Weighted Anderson clusters for the spin-3/2 Heisenberg J₁–J₂ chain with three-site exchange

Each site n ∈ ℤ has a spin Sₙ of length 3/2 (ħ = 1), and

H = Σₙ [Sₙ·Sₙ₊₁ + 0.5 Sₙ·Sₙ₊₂ + 0.1 {Sₙ·Sₙ₊₁, Sₙ₊₁·Sₙ₊₂}],

where braces are an anticommutator. Bound the ground-state energy per site, e, by sharing each coupling among its copies in a finite cluster, equally and then optimally.

Gaps come from the printed, rounded bounds.

If the translates of K add up to H, then e is at least K's lowest level. All bounds are verified and rounded outwards. On S₁S₂S₃, equal shares give

K = (1/2) (S₁·S₂ + S₂·S₃ + S₁·S₃) + (1/10) {S₁·S₂, S₂·S₃}.

For total spin 3/2, with S₁ + S₂ of length 0, 1, 2 or 3, the matrix is [[−15/8, −13√3/16, 0, 0], [−13√3/16, −8/5, −7√15/50, 0], [0, −7√15/50, −33/20, 9√35/400], [0, 0, 9√35/400, −129/40]]. The sectors of K begin at −2.4625 for total spin ½ (2 multiplets), −3.2674 for 3/2 (4), −1.5625 for 5/2 (3), 0.7875 for 7/2 (2) and 4.3875 for 9/2 (1). So e ≥ −3.268.

On S₁…S₅, equal shares give

K = (1/4) (S₁·S₂ + S₂·S₃ + S₃·S₄ + S₄·S₅) + (1/6) (S₁·S₃ + S₂·S₄ + S₃·S₅) + (1/30) ({S₁·S₂, S₂·S₃} + {S₂·S₃, S₃·S₄} + {S₃·S₄, S₄·S₅}).

The lowest sectors of K begin at −2.895 for total spin ½ (20 multiplets), −3.0414 for 3/2 (34), −2.590 for 5/2 (36) and −1.908 for 7/2 (30). So e ≥ −3.042.

The lowest multiplet has ⟨S₁·S₂⟩ = −0.76, ⟨S₂·S₃⟩ = −0.55, ⟨S₃·S₄⟩ = −0.55 and ⟨S₄·S₅⟩ = −0.76; ⟨S₁·S₃⟩ = −2.21, ⟨S₂·S₄⟩ = −2.58 and ⟨S₃·S₅⟩ = −2.21; ⟨{S₁·S₂, S₂·S₃}⟩ = −11.69, ⟨{S₂·S₃, S₃·S₄}⟩ = −13.23 and ⟨{S₃·S₄, S₄·S₅}⟩ = −11.69. To first order, moving part of a positive coupling to a copy with a higher mean raises the level, though the joint optimum need not follow this for every copy. Optimizing and rounding gives

K = 0.1 S₁·S₂ + 0.4 S₂·S₃ + 0.4 S₃·S₄ + 0.1 S₄·S₅ + 0.26 S₁·S₃ − 0.02 S₂·S₄ + 0.26 S₃·S₅ + 0.02 {S₁·S₂, S₂·S₃} + 0.06 {S₂·S₃, S₃·S₄} + 0.02 {S₃·S₄, S₄·S₅}.

The lowest sectors of K begin at −3.0033 for total spin 3/2, −2.828 for 5/2, −2.716 for 7/2 and −2.798 for 9/2. So e ≥ −3.004. This cluster's −3.003 in the table below uses the shares before rounding.

Matrix-product states of bond dimension χ give e ≤ −2.630 (χ = 2), −2.822 (χ = 4), −2.842 (χ = 8), −2.854 (χ = 16), −2.856 (χ = 32) and −2.857 (χ = 48). The table has each cluster's lower bound with equal shares, that level's total spin, and the bound with optimized shares. A gap is the distance to −2.857 as a fraction of |e| ≈ 2.857.

cluster | states | equal shares | total spin | gap | optimized | gap | time
S₁S₂S₃ | 64 | −3.268 | 3/2 | 14% | −3.268 | 14% | 0.01 s
S₁…S₄ | 256 | −4.134 | 0 | 45% | −3.268 | 14% | 0.03 s
S₁…S₅ | 1024 | −3.042 | 3/2 | 6.5% | −3.003 | 5.1% | 0.1 s
S₁…S₆ | 4096 | −3.570 | 0 | 25% | −2.972 | 4.0% | 1 s
S₁…S₇ | 16384 | −2.970 | 3/2 | 4.0% | −2.934 | 2.7% | 4 s

So −2.934 ≤ e ≤ −2.857. The lower bound comes from the row S₁…S₇, by a separate certificate that is not printed. On S₁…S₆ optimizing gains 0.598. With the rest kept equal, reweighting Sₙ·Sₙ₊₁ alone recovers 98% of the unrounded gain; Sₙ·Sₙ₊₂ alone, under 0.1%; {Sₙ·Sₙ₊₁, Sₙ₊₁·Sₙ₊₂} alone, 5% (separate gains need not add up).

On S₁…S₇, the rounded shares below, listed from left to right, prove e ≥ −2.936. This cluster's −2.934 in the table above uses the shares before rounding. At the optimum, some state of the lowest level gives all copies of a term one mean. The means are uncertified.

term | copies' means at equal shares | new shares | common mean at the optimum | trial state
Sₙ·Sₙ₊₁ | −0.82, −0.54, −0.51, −0.51, −0.54, −0.82 | 0.04, 0.2, 0.26, 0.26, 0.2, 0.04 | −0.569 | −0.605
Sₙ·Sₙ₊₂ | −2.26, −2.43, −2.26, −2.43, −2.26 | 0.08, 0.1, 0.14, 0.1, 0.08 | −2.314 | −2.187
{Sₙ·Sₙ₊₁, Sₙ₊₁·Sₙ₊₂} | −11.60, −12.22, −11.61, −12.22, −11.60 | 0.01, 0.02, 0.04, 0.02, 0.01 | −12.068 | −11.588

Periodic rings have the uncertified energies per site −2.4658 for 6 sites (above [−2.934, −2.857]), −2.4970 for 7 (above) and −2.9279 for 8 (inside).

With coupling J on {Sₙ·Sₙ₊₁, Sₙ₊₁·Sₙ₊₂}, the cluster S₁…S₅ has these rounded best shares. The upper bounds use χ ≤ 16.

J | equal-share bound | shares of Sₙ·Sₙ₊₁ | Sₙ·Sₙ₊₂ | {Sₙ·Sₙ₊₁, Sₙ₊₁·Sₙ₊₂} | e ≥ | e ≤
0.05 | −2.582 | 0.15, 0.35, 0.35, 0.15 | 0.25, 0, 0.25 | 0, 0.05, 0 | −2.392 | −2.297
0.15 | −3.664 | 0.1, 0.4, 0.4, 0.1 | 0.25, 0, 0.25 | 0.05, 0.05, 0.05 | −3.639 | −3.441
0.2 | −4.297 | 0.1, 0.4, 0.4, 0.1 | 0.22, 0.06, 0.22 | 0.08, 0.04, 0.08 | −4.277 | −4.036
0.3 | −5.572 | 0.08, 0.42, 0.42, 0.08 | 0.18, 0.14, 0.18 | 0.12, 0.06, 0.12 | −5.554 | −5.236